Sum-rule bounds on the Van Vleck susceptibility of cyclic P₃⁺

P₃⁺ is an equilateral triangle in the yz plane with a vertex on the z axis. It has P–P = 2.12 Å. Ĥ is the Coulomb Hamiltonian of 8 electrons (36 more are frozen) in 8 orbitals: 5a₁′² 2a₂″² 6e′⁴ of Hartree–Fock (RHF) in aug-cc-pVDZ, and the 4 virtual combinations spanning their coupled response to a magnetic field along x. Its rounded integrals define a finite-basis problem, not the continuum one. Energies are in Eh, with totals counted from E(RHF) = −1021.945 Eh. The Fock levels are 5a₁′ −0.666, 2a₂″ −0.633, 6e′ −0.608, v₁ −0.102, v₂ −0.034 and v₃ 0.409. Percentages are uncertified weights of vectors in excitations i → a of the RHF determinant (only the largest are listed).

ψ is the lowest of 480 ¹A₁ states (in C₂v). An excited state n, at ω above it, has strength s = |⟨n|L_x|ψ⟩|², with the electrons' angular momentum taken about the centre of nuclear charge. Bound ξ_xx = ½Σs/ω in atomic units, from the sums m_k = Σsωᵏ, which are expectation values in ψ, and a sharp floor under ω. Bounds are rounded outwards. Widths are taken from the printed bounds; other table entries, intermediate steps and diagnostics use unrounded values.

L_x takes ψ into 444 excited ¹B₂ states, as 47% 6e′ → v₂, 47% 5a₁′ → v₁ and 4.1% 2a₂″ → v₃. The lowest (73% 6e′ → v₁) has ω ≥ Δ = 0.303. Both ψ and Δ come from an untimed diagonalization, and are then verified. The sums are m₀ = 6.54554, m₁ = 2.37734, m₂ = 0.945544 and m₃ = 0.436768. Putting every ω at Δ gives Unsöld's ξ_xx ≤ ½m₀/Δ = 3.2728/0.303 ≈ 10.9. The mean is a₁ = m₁/m₀ = 0.36320, so by convexity ξ_xx ≥ 3.2728/0.36320 ≈ 9.01. With the variance b₁² = m₂/m₀ − a₁² ≈ 0.01254, the worst case is a 2×2 matrix with elements a₁, b₁ and a* that has one level at Δ. That needs a* = 0.303 + 0.01254/(0.36320 − 0.303) ≈ 0.5113, so ξ_xx ≤ 3.2728/(0.36320 − 0.01254/0.5113) ≈ 9.67. From m₃ the true element is a₂ ≈ 0.7738, and 3.2728/(0.36320 − 0.01254/0.7738) ≈ 9.431 is a lower bound again. In general the sums through m_2k fix k Lanczos steps, and ξ_xx = ½m₀/(a₁ − b₁²/(a₂ − b₂²/…)). As the derivatives of 1/ω alternate in sign, this is too low when cut off after a_k (Gauss), and too high when closed by the a* that puts a pole at Δ (Radau):
k | a_k | b_k | a* | ξ_xx ≥ | ≤ | width/middle
1 | 0.3632 | 0.1120 | 0.5113 | 9.01 | 9.67 | 7.1%
2 | 0.7738 | 0.07640 | 0.3252 | 9.431 | 9.443 | 0.13%
3 | 1.036 | 0.4358 | 0.5703 | 9.4350 | 9.4367 | 0.018%

The 3 steps take 1 ms. At k = 2, Gauss puts the rounded strengths 6.146 at 0.335 and 0.400 at 0.802, and Radau 1.393 at 0.303, 4.780 at 0.346 and 0.373 at 0.814. The uncertified spectrum's main lines are 4.03 at 0.329 (94% 6e′ → v₂), 2.11 at 0.344 (92% 5a₁′ → v₁) and 0.340 at 0.804 (96% 2a₂″ → v₃). Radau's pole at Δ gives 24% of its bound, but that level is dark. The upper side has 61% of the unrounded slack.

For comparison, coupled Hartree–Fock with all electrons and all of aug-cc-pVDZ gives ξ_xx = 13.6 (uncertified).